Bottom of the lowest band, from local energies, in a body-centred cubic lattice with space group I23

A particle in the infinite continuum has H = −∇² + V, where

V = 6 C₁
C₁ = sin 3x sin y sin 2z + cyclic

Lengths are in units of a/2π and energies of (2πħ/a)²/2m, for a cube of side a. Reciprocal vectors G = (h, j, l) have integer entries with h + j + l even, and |G|² = h² + j² + l². Bound the least energy E₀, which is measured from V's mean. “+ cyclic” adds the two images, under x → y → z → x, of all the terms before it in its sum.

Bounds and percentage ranges are rounded outwards (lower limits down, upper ones up). Percentages come from the printed numbers.

Term by term V ≥ −(6×3) = −18, and subdividing the cell proves V ≥ v = −10.2. To improve on E₀ ≥ −10.2, write H = (∇ + ∇S)†·(∇ + ∇S) + ε, with S real and periodic. Here ε = V + ∇²S − |∇S|² is the local energy of exp(−S). The first term is nonnegative and annihilates exp(−S), so min ε ≤ E₀ ≤ max ε (Barta).

Build S from C₁. Each symmetrized wave C below has −∇²C = tC, so its coefficient in ∇Cᵢ·∇Cⱼ is that in CᵢCⱼ times (tᵢ + tⱼ − t)/2.

wave | t | size at most
C₁ | 14 | 3
C₂ = cos 2x + cos 2y + cos 2z | 4 | 3
C₃ = cos 2x cos y cos z + cyclic | 6 | 3
C₄ = cos 3x cos y cos 2z + cyclic | 14 | 3
C₅ = cos 4x + cos 4y + cos 4z | 16 | 3
C₆ = cos 4x cos y cos z + cyclic | 18 | 3
C₇ = cos(4x + 2z) + cos(4x − 2z) + cyclic | 20 | 6
C₈ = cos 4x cos 3y cos z + cyclic | 26 | 3
C₉ = cos 5x cos 2y cos z + cyclic | 30 | 3
C₁₀ = cos 6x + cos 6y + cos 6z | 36 | 3
C₁₁ = cos 5x cos 2y cos 3z + cyclic | 38 | 3
C₁₂ = cos(6x + 2y) + cos(6x − 2y) + cyclic | 40 | 6
C₁₃ = cos 5x cos 4y cos z + cyclic | 42 | 3
C₁₄ = cos 5x cos 4y cos 3z + cyclic | 50 | 3
C₁₅ = cos(6x + 4z) + cos(6x − 4z) + cyclic | 52 | 6
C₁₆ = cos 6x cos 2y cos 4z + cyclic | 56 | 3

C₁² = 3/8 − (1/8) C₂ + (1/4) C₃ − (1/4) C₄ − (1/8) C₅ − (1/4) C₆ + (1/16) C₇ + (1/4) C₈ − (1/4) C₉ − (1/8) C₁₀ + (1/4) C₁₁ + (1/16) C₁₂ + (1/4) C₁₃ − (1/4) C₁₄ + (1/16) C₁₅ − (1/8) C₁₆, so |∇C₁|² = 21/4 − (3/2) C₂ + (11/4) C₃ − (7/4) C₄ − (3/4) C₅ − (5/4) C₆ + (1/4) C₇ + (1/4) C₈ + (1/4) C₉ + (1/2) C₁₀ − (5/4) C₁₁ − (3/8) C₁₂ − (7/4) C₁₃ + (11/4) C₁₄ − (3/4) C₁₅ + (7/4) C₁₆

For S = s₁C₁, ε has mean −5.25 s₁², and its terms include C₁ times 6 − 14 s₁.

The coefficient 3/7 would make ∇²S cancel V. Tuned for a term-by-term estimate, S = 0.33 C₁ gives
ε = −0.571725 + 1.38 C₁ + 0.16335 C₂ − 0.299475 C₃ + 0.190575 C₄ + 0.081675 C₅ + 0.136125 C₆ − 0.027225 C₇ − 0.027225 C₈ − 0.027225 C₉ − 0.05445 C₁₀ + 0.136125 C₁₁ + 0.0408375 C₁₂ + 0.190575 C₁₃ − 0.299475 C₁₄ + 0.081675 C₁₅ − 0.190575 C₁₆.
The waves add up to at most 10.429 in size, so E₀ ≥ −11.01, which is no better than v.

Tuned for the true minimum, S = 0.34 C₁ gives
ε = −0.6069 + 1.24 C₁ + 0.1734 C₂ − 0.3179 C₃ + 0.2023 C₄ + 0.0867 C₅ + 0.1445 C₆ − 0.0289 C₇ − 0.0289 C₈ − 0.0289 C₉ − 0.0578 C₁₀ + 0.1445 C₁₁ + 0.04335 C₁₂ + 0.2023 C₁₃ − 0.3179 C₁₄ + 0.0867 C₁₅ − 0.2023 C₁₆.
Subdivision proves −2.84 ≤ ε ≤ 2.2 everywhere.

Since min ε is concave in S, it can be maximized numerically, and then proved by subdivision. The listed waves join S in order of their terms' sizes in the last ε above. The shortfall is measured from the upper end of −1.016 ≤ E₀ ≤ −1.015, which Ritz's method and a Schur complement give in 444 fully symmetric functions (the ground state is positive, so it has that symmetry).

waves in S | rounded coefficient of C₁ | E₀ ≥ | relative shortfall | time
C₁ | 0.34 | −2.84 | 180% | 0.9 s
+ C₃, C₁₄ | 0.37 | −2.56 | 152% | 2.8 s
+ C₄, C₁₃, C₁₆ | 0.40 | −2.25 | 122% | 0.8 s
+ C₂, C₅, C₆, C₁₁, C₁₅ | 0.40 | −1.59 | 57% | 0.97 s
+ C₇, C₈, C₉, C₁₀, C₁₂ | 0.41 | −1.47 | 45% | 1.3 s

Add one wave to C₁ and optimize again, for six of the 15 others. C₃ with a rounded coefficient of −0.050 gives E₀ ≥ −2.74 (removing 5.5% of the shortfall), C₄ with 0.017 gives −2.73 (6.0%), C₁₄ with −0.0063 gives −2.60 (13%) and C₁₆ with −0.0057 gives −2.64 (11%). C₂ and C₁₃ each remove little or nothing.

Second-order perturbation theory gives −6²×(3/8)/14 ≈ −0.9643, which is provably too high, by 4.9% to 5.1% of |E₀|.